Rydberg blockade on a king's graph with vacancies (10 atoms), at detuning Δ = 3

10 atoms sit on a square grid of spacing 1 (dots are empty):
  1  2  3  4
  5  .  6  7
  .  8  9 10
A radius of 1.6 blockades 19 pairs: 1–2, 1–5, 2–3, 2–5, 2–6, 3–4, 3–6, 3–7, 4–6, 4–7, 5–8, 6–7, 6–8, 6–9, 6–10, 7–9, 7–10, 8–9, 9–10. No such pair may be doubly excited. In units of half the Rabi frequency, H = −Σ σˣᵢ − Δk on the allowed configurations, where k counts excited atoms and Δ = 3. Bound the lowest energy E₀.

Bounds, including those on Hψ/ψ, ⟨k⟩ and the cliques' levels, are rounded outwards (lower ones down, upper ones up). Widths come from the printed bounds.

Keeping the blockade only inside the cliques {1,2,5}, {3,4,6,7}, {8}, {9,10} enlarges the space, which can only lower the energy. Each clique is then a superatom whose drive grows as √size, with lowest level −(3 + √(9 + 4×4))/2 = −4, −(3 + √(9 + 4×3))/2 > −3.792, −(3 + √(9 + 4×2))/2 > −3.562 and −(3 + √(9 + 4×1))/2 > −3.303, so E₀ ≥ −4 − 3.792 − 3.562 − 3.303 = −14.657.

Off-diagonal elements are ≤ 0, so E₀ ≥ min Hψ/ψ for any ψ > 0 (Barta). The N(k) configurations with k excitations leave at most F(k) atoms free to be excited. Take ψ = 1.47ᵏ. Then Hψ/ψ (last column) is lowest for an excited set that leaves the most free:
k | N | such a set | its free atoms | F | −k/1.47 − 3k − 1.47F ≥
0 | 1 | {} | {1…10} | 10 | −14.7
1 | 10 | {1} | {3,4,6…10} | 7 | −13.98
2 | 26 | {1,8} | {3,4,7,10} | 4 | −13.25
3 | 19 | {1,8,10} | {3,4} | 2 | −13.99
4 | 3 | {1,3,8,10} | {} | 0 | −14.73
So this ψ gives E₀ ≥ −14.73. From above, ψ = 4.2ᵏ weights the rows by N×17.64ᵏ ≈ 1, 176, 8090, 104,292, 290,480. The unrounded weights give ⟨k⟩ ≥ 3.6997, so E₀ ≤ −(3 + 2/4.2)⟨k⟩ ≤ −12.86.

Now let ψ be any function of k. Barta gives E₀ ≥ −14.27 if every ratio r(k) = ψ(k+1)/ψ(k) has F(k)r(k) ≤ 14.27 − 3k − k/r(k−1). Rounding each down:
  r(0) = 14.27/10 → 1.427
  r(1) = (14.27 − 3 − 1/1.427)/7 → 1.509
  r(2) = (14.27 − 6 − 2/1.509)/4 → 1.736
  r(3) = (14.27 − 9 − 3/1.736)/2 → 1.77
and finally 14.27 − 12 − 4/1.77 ≈ 0.010 ≥ 0. This is a tridiagonal eigenproblem with squared off-diagonals (k+1)F(k) = 10, 14, 12, 8. Rayleigh's upper bound replaces F(k) by its mean (k+1)N(k+1)/N(k), giving 10, 2²×26/10 ≈ 10.4, 3²×19/26 ≈ 6.58, 4²×3/19 ≈ 2.53.

Or each excited atom brings its own factor:
atoms | neighbours | factor | true occupation ≈
1 | 1: {2,5} | 1.78 | 0.65
4 | 4: {3,6,7} | 1.78 | 0.65
5 | 5: {1,2,8} | 0.48 | 0.001
8 | 8: {5,6,9} | 2.7 | 0.91
10 | 10: {6,7,9} | 2.69 | 0.91
2 | 2: {1,3,5,6} | 1.78 | 0.22
3 | 3: {2,4,6,7} | 1.78 | 0.22
9 | 9: {6,7,8,10} | 0.45 | 0.001
7 | 7: {3,4,6,9,10} | 0.25 | 0.001
6 | 6: {2,3,4,7,8,9,10} | 0.17 | <0.0001
Of the 59 configurations, none is worse than the first of these three:
  {5,6} excited, none free: −6 − 1/0.48 − 1/0.17 ≥ −13.966
  {2,7,8} excited, none free: −9 − 1/1.78 − 1/0.25 − 1/2.7 ≥ −13.933
  {1,7,8} excited, none free: −9 − 1/1.78 − 1/0.25 − 1/2.7 ≥ −13.933
So E₀ ≥ −13.966, against −14.73 with one factor.

Barta's and Rayleigh's bounds, each optimized separately, with parameters counted after symmetry and widths relative to the 1.5948 that driving provably gains below −12:
  ψ(k), from the two tridiagonal eigenvalues (4 parameters): [−14.2637, −12.9113], 85%
  a factor per excited atom (10 parameters): [−13.8659, −13.5732], 18%
  × a function of k (13 parameters): [−13.7582, −13.5738], 12%
  × a factor per free atom (20 parameters, 0.1 s): [−13.6194, −13.5937], 1.6%
  × pair factors at distance 2 in the blockade graph (33 parameters, 0.1 s): [−13.6154, −13.5941], 1.3%
  eigenvector (all 59 configurations): [−13.5949, −13.5948]

Eigenvectors also give E₀ ≥ −12.7086 at Δ = 2.75 and −14.4944 at 3.25. By concavity in Δ, the ground state's ⟨k⟩ lies between 4(13.5948 − 12.7086) = 3.5448 and 4(14.4944 − 13.5948) = 3.5984. So a measurement finds one of the 3 maximum independent sets with probability ≥ ⟨k⟩ − 3 ≥ 0.5448 (numerically 0.64).